Building a superpotential for a donor with a Gaussian central cell, one function at a time

In the continuum in three dimensions, H = −½∇² + V(r) in atomic units, with V(r) = −1/r − 0.5e^(−r²). Bound the lowest level E with ℓ = 0 and with ℓ = 1 by factorizing H. Errors are relative to the binding energy.

Bounds are rounded outwards (lower ones down, upper ones up). Errors come from the printed numbers, unless stated otherwise.

For ℓ = 0 and any φ(r), let A = d/dr − 1/r + φ. On reduced radial functions H = ½A†A + L, where L = V + ½(φ′ + 2φ/r − φ²), so E ≥ inf L (Barta), as A†A ≥ 0. If the solution of Au = 0 has a finite norm and energy, it gives the upper bound ⟨L⟩. Maximizing inf L is a convex problem. Of 27 candidate terms, each step adds the one that does best and can be rounded and proved in interval arithmetic, with near ties going to the shorter formula. A few of the others, picked by rank, are compared with it, using unrounded and uncertified optima. The tables give each step's bounds, L at a few radii, and the time to round and prove the lower bound. Errors are measured from the middle of the node count's interval.

1. Alone, a constant leaves an error of 13%. Using 1/(5 + r) instead would make it 2.3 times as large, and using e^(−0.2r) instead would make it 2.5 times as large. With φ = 1.2, L = 0.2/r − 0.72 − 0.5e^(−r²) ≥ −0.741, tightest at r ≈ 0.68. Here u = r exp(−1.2r).
2. Adding r e^(−0.25r²) removes 84% of the error. That gain would be 81% as large with r e^(−0.5r), 16% with e^(−5r) and under 1% with 1/r. With φ = 1 + 0.258r e^(−0.25r²), L = −0.5 + 0.387e^(−0.25r²) − 0.258r e^(−0.25r²) − 0.0645r²e^(−0.25r²) − 0.033282r²e^(−0.5r²) − 0.5e^(−r²) ≥ −0.67, tightest at r ≈ 0.49 and 2.0. Here u = r exp(0.516e^(−0.25r²) − r).
3. Adding r e^(−5r) removes 41% of the error. That gain would be 65% as large with r e^(−r²), 13% with 1/(1 + r) and under 1% with 1/r. With φ = 1.06 + 0.191r e^(−0.25r²) − 0.56r e^(−5r), L = 0.06/r − 0.5618 + 0.2865e^(−0.25r²) − 0.20246r e^(−0.25r²) − 0.04775r²e^(−0.25r²) − 0.0182405r²e^(−0.5r²) − 0.84e^(−5r) + 1.9936r e^(−5r) + 0.10696r²e^(−r(5 + 0.25r)) − 0.5e^(−r²) − 0.1568r²e^(−10r) ≥ −0.6646, tightest at r ≈ 0.75 and 2.0.

A validated node count gives −0.656745 < E < −0.656744.
step | lower | error | upper | error | L(0.1) | L(0.56) | L(1.1) | L(1.9) | L(4) | time
1 | −0.741 | 13% | −0.6556 | 0.17% | 0.785 | −0.728 | −0.687 | −0.628 | −0.670 | 6 ms
2 | −0.67 | 2.0% | −0.65611 | 0.097% | −0.636 | −0.669 | −0.653 | −0.670 | −0.531 | 20 ms
3 | −0.6646 | 1.2% | −0.65649 | 0.039% | −0.5804 | −0.6602 | −0.6580 | −0.6641 | −0.5705 | 50 ms

Refitting without one term multiplies the final unrounded error by ∞ (a constant), 5.4 (r e^(−0.25r²)) and 1.7 (r e^(−5r)). At step 3 the dual optimum (uncertified), the lowest-energy distribution that these terms can't rule out, puts probabilities 0.053, 0.549 and 0.398 at r ≈ 0.198, 0.769 and 2.00. Its ⟨r⟩ ≈ 1.23 and ⟨V⟩ ≈ −1.36 compare with the true 1.25 and −1.36.

For ℓ = 1, L = V + ½(φ′ + 4φ/r − φ²).

1. Alone, 1/(20 + r) leaves an error of 8.5%. Using e^(−0.05r) instead would make it 1.1 times as large, and using 1/√r instead would make it 3.3 times as large. With φ = 13.3/(20 + r), L = −1/r + 26.6/(r(20 + r)) − 95.095/(20 + r)² − 0.5e^(−r²) ≥ −0.14, tightest at r ≈ 4.7. Here u = r² (20 + r)^(−13.3).
2. Adding r e^(−0.04r²) removes 37% of the error. That gain would be 55% as large with e^(−r). With φ = 14/(20 + r) − 0.026r e^(−0.04r²), L = −1/r − 0.065e^(−0.04r²) + 0.00104r²e^(−0.04r²) + 28/(r(20 + r)) − 0.000338r²e^(−0.08r²) + 0.364r e^(−0.04r²)/(20 + r) − 105/(20 + r)² − 0.5e^(−r²) ≥ −0.136, tightest at r ≈ 3.7. Here u = r² (20 + r)⁻¹⁴ exp(−0.325e^(−0.04r²)).
3. Adding r/(4 + r²) removes 56% of the error. That gain would be 94% as large with r e^(−0.5r). With φ = 16.2/(20 + r) − 0.03r e^(−0.04r²) − 0.38r/(4 + r²), φ′ = −16.2/(20 + r)² + 0.0012(2r² − 25)e^(−0.04r²) + 0.38(2 + r)(r − 2)/(4 + r²)² and L ≥ −0.1321, tightest at r ≈ 3.7 and 8.1.

A validated node count gives −0.129048 < E < −0.129047.
step | lower | error | upper | error | L(1) | L(2.6) | L(4.5) | L(7) | L(10) | time
1 | −0.14 | 8.5% | −0.12841 | 0.49% | −0.133 | −0.119 | −0.139 | −0.133 | −0.117 | 10 ms
2 | −0.136 | 5.4% | −0.12878 | 0.21% | −0.1338 | −0.1279 | −0.1343 | −0.1278 | −0.1204 | 30 ms
3 | −0.1321 | 2.4% | −0.12893 | 0.091% | −0.1273 | −0.1267 | −0.1313 | −0.1314 | −0.1298 | 50 ms

At step 3 the dual optimum (uncertified), the lowest-energy distribution that these terms can't rule out, puts probabilities 0.076, 0.598 and 0.326 at r ≈ 1.13, 3.73 and 8.12. Its ⟨r⟩ ≈ 4.96 and ⟨V⟩ ≈ −0.278 compare with the true 4.78 and −0.270.

These factorizations alone put the excitation energy between 0.524 and 0.536.